Choosing N-representability conditions beyond P, Q and G: 5 electrons in 8 orbitals of the radical cation of dimethylzinc

C₂H₆Zn⁺, the radical cation of dimethylzinc (SMILES C[Zn]C, with its heavy atoms numbered from the left). Its heavy atoms lie along y. Bond lengths in Å: C1–Zn, Zn–C3 2.08; C1–H4 1.09. We keep 5 electrons in 8 localized ROHF/def2-SVP orbitals of the doublet, and freeze the other 42. Filled in the mean field: 1 = σ(C1–H4), 2 = σ(C1–Zn–C3). Half filled: 3 = σ′(C1–Zn–C3). Empty: 4 = px(Zn), 5 = pz(Zn), 6 = σ*(C1–Zn–C3), 7 = σ*′(C1–Zn–C3), 8 = σ*(C1–H4).

H = Σ h_pq E_pq + ½ Σ (pq|rs)(E_pq E_rs − δ_qr E_ps), where E_pq = a_p†a_q + b_p†b_q, and a and b annihilate up and down electrons. Our bounds are for this finite model, defined by these rounded integrals, with h_pq = h_qp, (pq|rs) = (qp|rs) = (rs|pq) and all others zero. Repulsion integrals under 12 were replaced by their mean field. All energies are in millihartree.
h11 = −2381, h22 = −1752, h33 = −1688, h44 = −1241, h55 = −1251, h66 = −1389, h77 = −1036, h88 = −1471, h12 = −48, h13 = −8, h14 = 25, h15 = 44, h16 = −16, h17 = −34, h18 = −120, h23 = −241, h25 = −28, h26 = −95, h27 = −51, h36 = −192, h37 = −68, h38 = 9, h48 = −7, h57 = 25, h58 = −12, h67 = −205, h68 = −26, h78 = −58
(11|11) = 697, (11|22) = 262, (11|33) = 292, (11|44) = 211, (11|55) = 216, (11|66) = 272, (11|77) = 259, (11|88) = 634, (22|22) = 334, (22|33) = 326, (22|44) = 296, (22|55) = 296, (22|66) = 320, (22|77) = 307, (22|88) = 253, (33|33) = 343, (33|44) = 259, (33|55) = 259, (33|66) = 322, (33|77) = 306, (33|88) = 283, (44|44) = 339, (44|55) = 299, (44|66) = 283, (44|77) = 272, (44|88) = 204, (55|55) = 339, (55|66) = 283, (55|77) = 272, (55|88) = 208, (66|66) = 325, (66|77) = 304, (66|88) = 266, (77|77) = 294, (77|88) = 254, (88|88) = 637
(12|12) = 12, (13|13) = 20, (18|18) = 148, (23|23) = 135, (24|24) = 38, (25|25) = 38, (26|26) = 60, (27|27) = 32, (36|36) = 83, (37|37) = 43, (38|38) = 13, (45|45) = 20, (46|46) = 38, (47|47) = 17, (56|56) = 38, (57|57) = 17, (67|67) = 86
(11|13) = −27, (11|14) = −25, (11|15) = −44, (11|16) = 16, (11|17) = 34, (11|23) = 127, (11|25) = 14, (11|26) = 48, (11|27) = 26, (11|36) = 102, (11|37) = 34, (11|57) = −12, (11|67) = 103, (22|13) = 18, (22|18) = 36, (33|13) = 13, (33|18) = 47, (33|26) = 43, (33|37) = 26, (44|13) = 14, (44|18) = 18, (44|26) = −43, (44|37) = −33, (55|13) = 13, (55|18) = 15, (55|26) = −43, (55|37) = −33, (66|13) = 14, (66|18) = 46, (66|26) = 21, (66|37) = 18, (77|13) = 15, (77|18) = 38, (77|26) = 15, (88|13) = −30, (88|14) = −23, (88|15) = −40, (88|17) = 28, (88|18) = −18, (88|23) = 123, (88|26) = 49, (88|27) = 27, (88|36) = 100, (88|37) = 36, (88|67) = 101
(12|13) = 14, (12|23) = 13, (13|16) = 12, (13|18) = 12, (18|23) = 33, (18|26) = 21, (18|27) = 14, (18|36) = 33, (18|37) = 19, (18|38) = −20, (18|58) = −16, (18|67) = 31, (23|36) = 89, (23|67) = 102, (24|46) = −37, (25|56) = −37, (26|37) = 46, (27|36) = 33, (27|67) = 14, (36|67) = 74

How cheaply can we bound the energy E of the lowest doublet to within 0.4? The variational 2-RDM (two-electron reduced density matrix) lower bound, or bootstrap, is a semidefinite program. Its unknowns are the one- and two-body moments (expectation values), and it minimizes ⟨H⟩ under conditions that the true state meets. The moments that it finds, the minimizer, need not be those of any state. They can be taken real, and averaged over spin rotations. For an open shell, averaging over rotations makes the program smaller but the bound weaker. We start with the sum rules ⟨N⟩ = 5, ⟨E_pq N⟩ = 5⟨E_pq⟩ and ⟨S²⟩ = ¾, and with ⟨O†O⟩ ≥ 0 for every O that removes two electrons (the P condition), adds two (Q) or moves one (G). At each step we try further conditions, going on to larger ones, up to a limit, if none gains much. We shortlist them by their results, and from that list keep the cheapest that meets the target, or else the cheapest that gains at least half as much as the best.

For orbital 1, say, α1 = a1†a1, β1 = b1†b1, α1′ = 1 − α1, n1 = E11, m1 = 2 − n1, q1 = n1 − 1, S1 is its spin, and s1 and d1 project on single and double occupation. A configuration lists the number of electrons in each orbital. The upper bound comes from a trial state, here the lowest doublet eigenvector, at −6868.646. Its main configurations, with their weights rounded down, are 22100000 93.6%, 21100100 3.8%, 20100200 0.82%, 02100002 0.64%, 21000110 0.19%, 20102000 0.14%. Numbers are computed in floating point unless they are called proved. Proved bounds are rounded outwards. Unproved energies and gains can be off by 1 in their last digit, as we round them so that they add up. Working uses the printed numbers, an expectation value given without working uses the unrounded moments, and a 0 may be a small number rounded.

Step 1. P, Q and G give −6873.962, which leaves a gap of 5.316. We show a few of the moments, rounded, in units of 10⁻⁴. We mostly pick ones that differ a lot from the trial state's, or that a test below depends on.
moment | meaning | trial state | minimizer
d8 | σ*(C1–H4) doubly occupied | 70 | 84
q3 | excess electrons in σ′(C1–Zn–C3) | −33 | 92
m1m2 | holes in σ(C1–H4) times holes in σ(C1–Zn–C3) | 27 | 259
S1·S3 | spin correlation of σ(C1–H4) and σ′(C1–Zn–C3) | −1 | 37
S3·S8 | spin correlation of σ′(C1–Zn–C3) and σ*(C1–H4) | 0 | 35
E81² | a pair from σ(C1–H4) to σ*(C1–H4) | −1645 | −1761
E62E73 | electrons from σ(C1–Zn–C3) to σ*(C1–Zn–C3) and from σ′(C1–Zn–C3) to σ*′(C1–Zn–C3) | −370 | −586
Against the trial state, the minimizer changes the terms of H that move no electrons by +5.92. Among the others, it saves most on moving two electrons from σ(C1–Zn–C3) and σ′(C1–Zn–C3) to σ*(C1–Zn–C3) and σ*′(C1–Zn–C3) (−1.98), then a pair from σ(C1–H4) to σ*(C1–H4) (−1.71), then a pair from σ(C1–Zn–C3) to σ*(C1–Zn–C3) (−1.20).

Erdahl's T1 condition is ⟨O†O + OO†⟩ ≥ 0 for any sum O of products of three annihilators. The three-body terms cancel. T2 is like T1, but for products of a creator followed by two annihilators. The negative eigenvalues of the whole T1 matrix, over spin orbitals, add up to −1135 in those units, with most weight on products of the orbitals 236 (13%), 226 (12%), 138 (10%) and 168 (6%). Those of T2 add up to −5529, led by 6†36 (9%), 3†26 (4%), 6†26 (3%) and 6†35 (3%).

To find the numbered tests, we scan thousands of simple inequalities at the minimizer, and pick a few that it breaks, favouring short ones with a large estimated gain.

(1) An odd number of electrons in σ′(C1–Zn–C3) leaves a net spin. With Y = q3 and T = 2 S1 − S3 + 2 S8, Y + 2Tz is odd, so its square is at least 1, and averaging over rotations gives 3Y² + 4T² ≥ 3.
⟨Y²⟩ = ⟨1 − s3⟩ = 10000 − 9833 = 167
⟨T²⟩ = ⟨3 s1 + ¾ s3 + 3 s8 − 4 S1·S3 + 8 S1·S8 − 4 S3·S8⟩ = 3(55) + ¾(9833) + 3(35) − 4(37) + 8(−21) − 4(35) ≈ 7189
⟨3Y² + 4T² − 3⟩ = 3(167) + 4(7189) − 30000 = −743, which is impossible. The trial state gives 93.

(2) The spin of σ′(C1–Zn–C3) can couple to σ*(C1–H4) only while that holds one electron, and S3·S8 is −¾ in a singlet and ¼ in a triplet. So S3·S8 ≤ ¼ s8.
⟨¼ s8 − S3·S8⟩ = ¼(35) − 35 = −26.25, which is impossible. The trial state gives 6.1. Mixing in 26.25/32.35 ≈ 81% of the trial state would repair it, so alone it can close at most that much of the gap.

T2′ extends T2 by letting each of its two squares add its own single annihilators, on any of the same orbitals, to O. Braces limit O to some orbitals. Three sets in braces give the orbitals for each of O's three factors. Doublet or quartet limits O to that spin. We can ask that a few orbitals have a positive reduced density matrix, with only the electron numbers and spins that the other orbitals can complete. Its higher moments are new unknowns, shared with any other condition on those orbitals.
A condition's cost is its number of Lagrange multipliers: one for an equation or inequality, and r(r + 1)/2 for each spin block with r rows, which makes 6304 for P, Q and G. Its least eigenvalue is that of its matrix at the current minimizer, in the moments' units, with a row for each distinct product of operators. Its gain is the rise in the bound when we add it and solve again. A density matrix has a row for each allowed state. Higher moments are chosen to make the least eigenvalue as large as possible, even where kept conditions share them.
To search for good orbitals for a type of condition, we estimate the gains of many choices, solve with up to three of the most promising, and list the best. Other candidates may just take the orbitals of a numbered test. In all we solve with 14 conditions, and list 9.
condition | cost | least eigenvalue | gain
(1) alone | 1 | – | 0.184
(2) alone | 1 | – | 0.137
(2) for every choice of orbitals | 56 | – | 0.443
density matrix of {2,3,6} | 104 | −7.0 | 1.495
(1) for every choice of orbitals | 168 | – | 0.228
T2′ on {2,3,6} | 606 | −99 | 1.149
quartet T2 on {2,3,6,7}†{1,3,6,7}{2,3,6,7} | 820 | −115 | 1.696
T1 on {1,3,5,6,8} | 875 | −50 | 0.803
T2 on {2,3,6,7}†{3,6}{2,3,7} | 1200 | −113 | 1.892
We keep the density matrix of {2,3,6}, and the gap falls to 3.821.

Step 2.
moment | meaning | trial state | minimizer
s3 | σ′(C1–Zn–C3) singly occupied | 9943 | 9844
m1m2 | holes in σ(C1–H4) times holes in σ(C1–Zn–C3) | 27 | 244
m1n6 | holes in σ(C1–H4) times electrons in σ*(C1–Zn–C3) | 25 | 153
S3·S8 | spin correlation of σ′(C1–Zn–C3) and σ*(C1–H4) | 0 | 28
E62E73 | electrons from σ(C1–Zn–C3) to σ*(C1–Zn–C3) and from σ′(C1–Zn–C3) to σ*′(C1–Zn–C3) | −370 | −578

The negative eigenvalues of T1 add up to −806, led by 168 (17%), 138 (13%), 236 (5%) and 128 (4%). Those of T2 add up to −4084, led by 2†18 (4%), 2†23 (4%), 3†18 (3%) and 1†13 (3%).

(3) This tests the spins and occupations of σ(C1–H4), σ′(C1–Zn–C3) and σ*(C1–H4) with the T1 operators u = a1b3a8, v = a1b6a8 and w = b1a3a8, writing (u,v) for ⟨u†v + vu†⟩.
(u,u) = ⟨α1β3α8 + α1′β3′α8′⟩ = ⟨¼ m1 + ¼ n8 − ¼ m1q3 − ¼ m1n8 + ¼ q3n8 − ⅓ S1·S3 + ⅓ S1·S8 − ⅓ S3·S8⟩ = ¼(216) + ¼(193) − ¼(8) − ¼(351) + ¼(1) − ⅓(19) + ⅓(−20) − ⅓(28) ≈ −9.6, which is already impossible
(v,v) = ⟨α1β6α8 + α1′β6′α8′⟩ = ⟨½ m1 − ¼ m1n6 − ¼ m1n8 + ¼ n6n8 − ⅓ S1·S6 + ⅓ S1·S8 − ⅓ S6·S8⟩ = ½(216) − ¼(153) − ¼(351) + ¼(56) − ⅓(2) + ⅓(−20) − ⅓(8) = −14, which is already impossible
(w,w) = ⟨β1α3α8 + β1′α3′α8′⟩ = ⟨¼ m1 + ¼ n8 − ¼ m1q3 − ¼ m1n8 + ¼ q3n8 − ⅓ S1·S3 − ⅓ S1·S8 + ⅓ S3·S8⟩ = ¼(216) + ¼(193) − ¼(8) − ¼(351) + ¼(1) − ⅓(19) − ⅓(−20) + ⅓(28) ≈ 22.4
(u,v) = ⟨−b6†b3α1′ + b6†b3α8⟩ = ⟨−⅓ E63m1 + ⅓ E63n8 + ⅙ E61E13 + ⅙ E83E68⟩ = −⅓(−7) + ⅓(−11) + ⅙(−35) + ⅙(18) ≈ −4.2
(u,w) = ⟨−a1†b3†b1a3⟩ = ⟨⅔ S1·S3⟩ = ⅔(19) ≈ 12.7
(v,w) = ⟨−a1†b6†b1a3⟩ = ⟨⅙ E63m1 − ⅓ E61E13⟩ = ⅙(−7) − ⅓(−35) = 10.5
For O = 2u + 2v − w, (O,O) = 4(−9.6) + 4(−14) + 22.4 + 8(−4.2) − 4(12.7) − 4(10.5) ≈ −198, which is impossible. The trial state gives 25.6.

(4) Let T = S1 + S8, the spin of σ(C1–H4) and σ*(C1–H4), and R = S − T. They must couple to spin ½, so T·S = ½(S² + T² − R²) is 0 if T² = 0, and otherwise has these ranges: T² = ¾, −¼ to ¾; T² = 2, −½ to 1. So T² − T·S ≥ 0.
⟨T·R⟩ = ⟨S1·S2 + S1·S3 + S1·S4 + S1·S5 + S1·S6 + S1·S7 + S2·S8 + S3·S8 + S4·S8 + S5·S8 + S6·S8 + S7·S8⟩ = 25 + 19 + 0 + (−1) + 2 + (−4) + (−13) + 28 + 0 + 1 + 8 + 3 = 68
With T·S = T² + T·R, ⟨T² − T·S⟩ = ⟨−T·R⟩ = −68, which is impossible. The trial state gives 1.2.

(5) W = 3 S1·S8 − 2 S3·S8 vanishes unless σ*(C1–H4) has an unpaired electron. If only orbital 1 has one too, W ≥ −9/4, and if only 3 has, W ≥ −½. If both have, W is ¼ in the quartet and −¼ ± ½√19 in the doublets. So, rounding down, W ≥ −(5/2) s8.
⟨(5/2) s8 + 3 S1·S8 − 2 S3·S8⟩ = (5/2)(32) + 3(−20) − 2(28) = −36, which is impossible. The trial state gives 10.7. So alone it can close at most 36/46.7 ≈ 77% of the gap.

We solve with 15 conditions, and list 11.
condition | cost | least eigenvalue | gain
(4) alone | 1 | – | 0.219
(5) alone | 1 | – | 0.045
(3) with any coefficients | 6 | −22 | 0.189
(4) for every choice of orbitals | 28 | – | 0.266
T2′ on {3,8} | 81 | −25 | 0.048
density matrix of {1,3,8} | 104 | −3.7 | 0.216
T2 on {1,2,3,6}†{8}{1,2} | 172 | −37 | 0.525
T1 on {1,2}{6,8}{2,3,8} | 246 | −44 | 0.594
density matrix of {1,3,6,8} | 847 | −1.2 | 0.596
density matrix of {2,3,6,7} | 847 | −0.82 | 1.318
T1 on {1,3,6,7,8} | 875 | −42 | 0.567
We keep the density matrix of {2,3,6,7}, and the gap falls to 2.503.

Step 3.
moment | meaning | trial state | minimizer
d5 | pz(Zn) doubly occupied | 15 | 22
s3 | σ′(C1–Zn–C3) singly occupied | 9943 | 9821
m1m2 | holes in σ(C1–H4) times holes in σ(C1–Zn–C3) | 27 | 232
S5·S6 | spin correlation of pz(Zn) and σ*(C1–Zn–C3) | 0 | 6
E81² | a pair from σ(C1–H4) to σ*(C1–H4) | −1645 | −1710

The negative eigenvalues of T1 add up to −706, led by 138 (15%), 168 (14%), 128 (6%) and 236 (5%). Those of T2 add up to −3557, led by 3†18 (4%), 1†13 (4%), 2†18 (4%) and 2†23 (3%).

(6) The spin of σ*(C1–Zn–C3) can couple to pz(Zn) only while that holds one electron. So S5·S6 ≤ ¼ s5.
⟨¼ s5 − S5·S6⟩ = ¼(1) − 6 = −5.75, which is impossible. The trial state gives 0.

We solve with 10 conditions, and list 7.
condition | cost | least eigenvalue | gain
density matrix of {5,6} | 15 | −3.1 | 0.036
T2′ on {3,8} | 81 | −20 | 0.019
quartet T2 on {1,2,3,5}†{1,3,6,8}{2,3,6,8} | 820 | −31 | 0.247
density matrix of {1,3,6,8} | 847 | −1.1 | 0.418
density matrix of {1,2,3,8} | 847 | −1.4 | 0.991
T1 on {1,2,3}{1,3,8}{5,6,8} | 900 | −47 | 0.650
T2 on {1,2,3,6}†{1,8}{1,2,3} | 1200 | −45 | 0.518
We keep the density matrix of {1,2,3,8}, and the gap falls to 1.512.

Step 4.
moment | meaning | trial state | minimizer
m1 | holes in σ(C1–H4) | 166 | 193
m1m2 | holes in σ(C1–H4) times holes in σ(C1–Zn–C3) | 27 | 70
m1n8 | holes in σ(C1–H4) times electrons in σ*(C1–H4) | 301 | 321
E61E13 | electrons from σ(C1–H4) to σ*(C1–Zn–C3) and from σ′(C1–Zn–C3) to σ(C1–H4) | 2 | −32
E62E73 | electrons from σ(C1–Zn–C3) to σ*(C1–Zn–C3) and from σ′(C1–Zn–C3) to σ*′(C1–Zn–C3) | −370 | −409
Against the trial state, the minimizer changes the terms of H that move no electrons by +3.00. Among the others, it saves most on moving two electrons from σ(C1–Zn–C3) and σ′(C1–Zn–C3) to σ*(C1–Zn–C3) and σ*′(C1–Zn–C3) (−0.61), then two electrons from σ(C1–H4) and σ′(C1–Zn–C3) to σ*(C1–Zn–C3) and σ*(C1–H4) (−0.40), then a pair from σ(C1–Zn–C3) to σ*(C1–Zn–C3) (−0.40).

The negative eigenvalues of T1 add up to −157, led by 138 (18%), 168 (17%), 118 (7%) and 226 (6%). Those of T2 add up to −1144, led by 3†18 (3%), 1†13 (3%), 1†16 (3%) and 8†18 (3%).

(7) This tests the amplitude for moving an electron from σ′(C1–Zn–C3) to σ*(C1–Zn–C3) with the T1 operators u = a1b6a8, v = a1b3a8 and w = a1a3b8.
(u,u) = ⟨α1β6α8 + α1′β6′α8′⟩ = ⟨½ m1 − ¼ m1n6 − ¼ m1n8 + ¼ n6n8 − ⅓ S1·S6 + ⅓ S1·S8 − ⅓ S6·S8⟩ = 2
(v,v) = ⟨α1β3α8 + α1′β3′α8′⟩ = ⟨¼ m1 + ¼ n8 − ¼ m1q3 − ¼ m1n8 + ¼ q3n8 − ⅓ S1·S3 + ⅓ S1·S8 − ⅓ S3·S8⟩ = 6
(w,w) = ⟨α1α3β8 + α1′α3′β8′⟩ = ⟨¼ m1 + ¼ n8 − ¼ m1q3 − ¼ m1n8 + ¼ q3n8 + ⅓ S1·S3 − ⅓ S1·S8 − ⅓ S3·S8⟩ = 18
(u,v) = ⟨−b6†b3α1′ + b6†b3α8⟩ = ⟨−⅓ E63m1 + ⅓ E63n8 + ⅙ E61E13 + ⅙ E83E68⟩ = −8
(u,w) = ⟨−a8†b6†b8a3⟩ = ⟨−⅙ E63n8 − ⅓ E83E68⟩ = −2
(v,w) = ⟨−a3†b8†b3a8⟩ = ⟨⅔ S3·S8⟩ = 0
For O = 5u + 4v + w, (O,O) = 25(2) + 16(6) + 18 + 40(−8) + 10(−2) + 8(0) = −176, which is impossible. The trial state gives 65. So alone it can close at most 176/241 ≈ 73% of the gap.

We solve with 24 conditions, and list 12. From a long list like this one we also drop some at random, but never the best of all.
condition | cost | least eigenvalue | gain
(7) alone | 1 | – | 0.028
T2′ on {5,6} | 81 | −4.4 | 0.004
T1 on {1,3,6,8} | 220 | −14 | 0.062
T2 on {2,4,5}†{1,6}{4,5} | 378 | −4.7 | 0.043
density matrices of {1,4,5}, {1,5,8}, {3,5,6} and {4,5,6} | 416 | −0.53 | 0.162
density matrix of {1,2,5,8} | 847 | −0.18 | 0.123
T1 on {1,3}{1,8}{2,3,4,5,6,7,8} | 1082 | −18 | 0.232
T1 on {1,3,5,6,7,8} | 2695 | −17 | 0.200
T2′ on {1,2,5,8} | 2928 | −5.3 | 0.076
T1 on {1,2,3,5,6,7,8} | 6958 | −22 | 0.307
all of T1 | 15792 | −22 | 0.438
T2′ on {1,2,3,5,6,7,8}†{1,8}{1,2,3,5,6,7,8} | 19656 | −22 | 0.459
We keep T1 on {1,3}{1,8}{2,3,4,5,6,7,8}, and the gap falls to 1.280.

Step 5.
moment | meaning | trial state | minimizer
m1 | holes in σ(C1–H4) | 166 | 188
m1m2 | holes in σ(C1–H4) times holes in σ(C1–Zn–C3) | 27 | 57
q3n5 | excess electrons in σ′(C1–Zn–C3) times electrons in pz(Zn) | 0 | −18
E62E73 | electrons from σ(C1–Zn–C3) to σ*(C1–Zn–C3) and from σ′(C1–Zn–C3) to σ*′(C1–Zn–C3) | −370 | −399
E81E63 | electrons from σ(C1–H4) to σ*(C1–H4) and from σ′(C1–Zn–C3) to σ*(C1–Zn–C3) | −359 | −428

The negative eigenvalues of T1 add up to −91, led by 226 (11%), 138 (11%), 126 (11%) and 168 (10%). Those of T2 add up to −719, led by 8†18 (3%), 5†15 (2%), 3†26 (2%) and 5†58 (2%).

We solve with 10 conditions, and list 8.
condition | cost | least eigenvalue | gain
density matrices of {1,2,5}, {2,3,5}, {3,4,5} and {3,5,6} | 416 | −0.42 | 0.102
density matrix of {2,4,5,6} | 847 | −0.09 | 0.100
T2 on {5,8}†{1,2,3,5}{1,5,6,7,8} | 3223 | −5.1 | 0.036
T2′ on {1,2,3,4,5} | 10455 | −4.7 | 0.054
all of T1 | 15792 | −14 | 0.206
T2′ on {1,2,3,5,6,7,8}†{1,8}{1,2,3,5,6,7,8} | 19656 | −18 | 0.262
quartet T2 | 25200 | −6.0 | 0.130
T2′ on {1,2,3,6,7,8} | 30201 | −26 | 0.901
We keep T2′ on {1,2,3,6,7,8}, and the gap falls to 0.379.

These five additions cost 33081, and meet the target. Leaving out each addition in turn would lose 0.000, 0.202, 0.035, 0.031 and 0.901. So the density matrix of {2,3,6}, the costliest that the target can spare, could now be dropped, which would save 104 and leave a gap of 0.379. For comparison, P, Q and G would leave 2.342 with all of T1 at a cost of 15792, or 0.311 with all of T2′ at a cost of 164856.

For the member of the multiplet with Sz = S, which S₊ annihilates, instead of the average over rotations, P, Q and G alone would cost 18200 and leave an energy gap of 1.485.

For the conditions that we kept, the Lagrange multipliers write H as a constant plus terms with nonnegative expectation values (a sum-of-squares certificate, too long to print). Rounding them and the trial state, checking in exact arithmetic and rounding the result outwards proves −6869.025 ≤ E ≤ −6868.645.
Evaluating the certificate in the trial state shows where the remaining gap is, rounded so as to add up: 0.032 in P, 0.001 in Q, 0.137 in G, 0.002 in the density matrix of {2,3,6}, 0.043 in the density matrix of {2,3,6,7}, 0.010 in the density matrix of {1,2,3,8}, 0.017 in T1 on {1,3}{1,8}{2,3,4,5,6,7,8} and 0.137 in T2′ on {1,2,3,6,7,8}.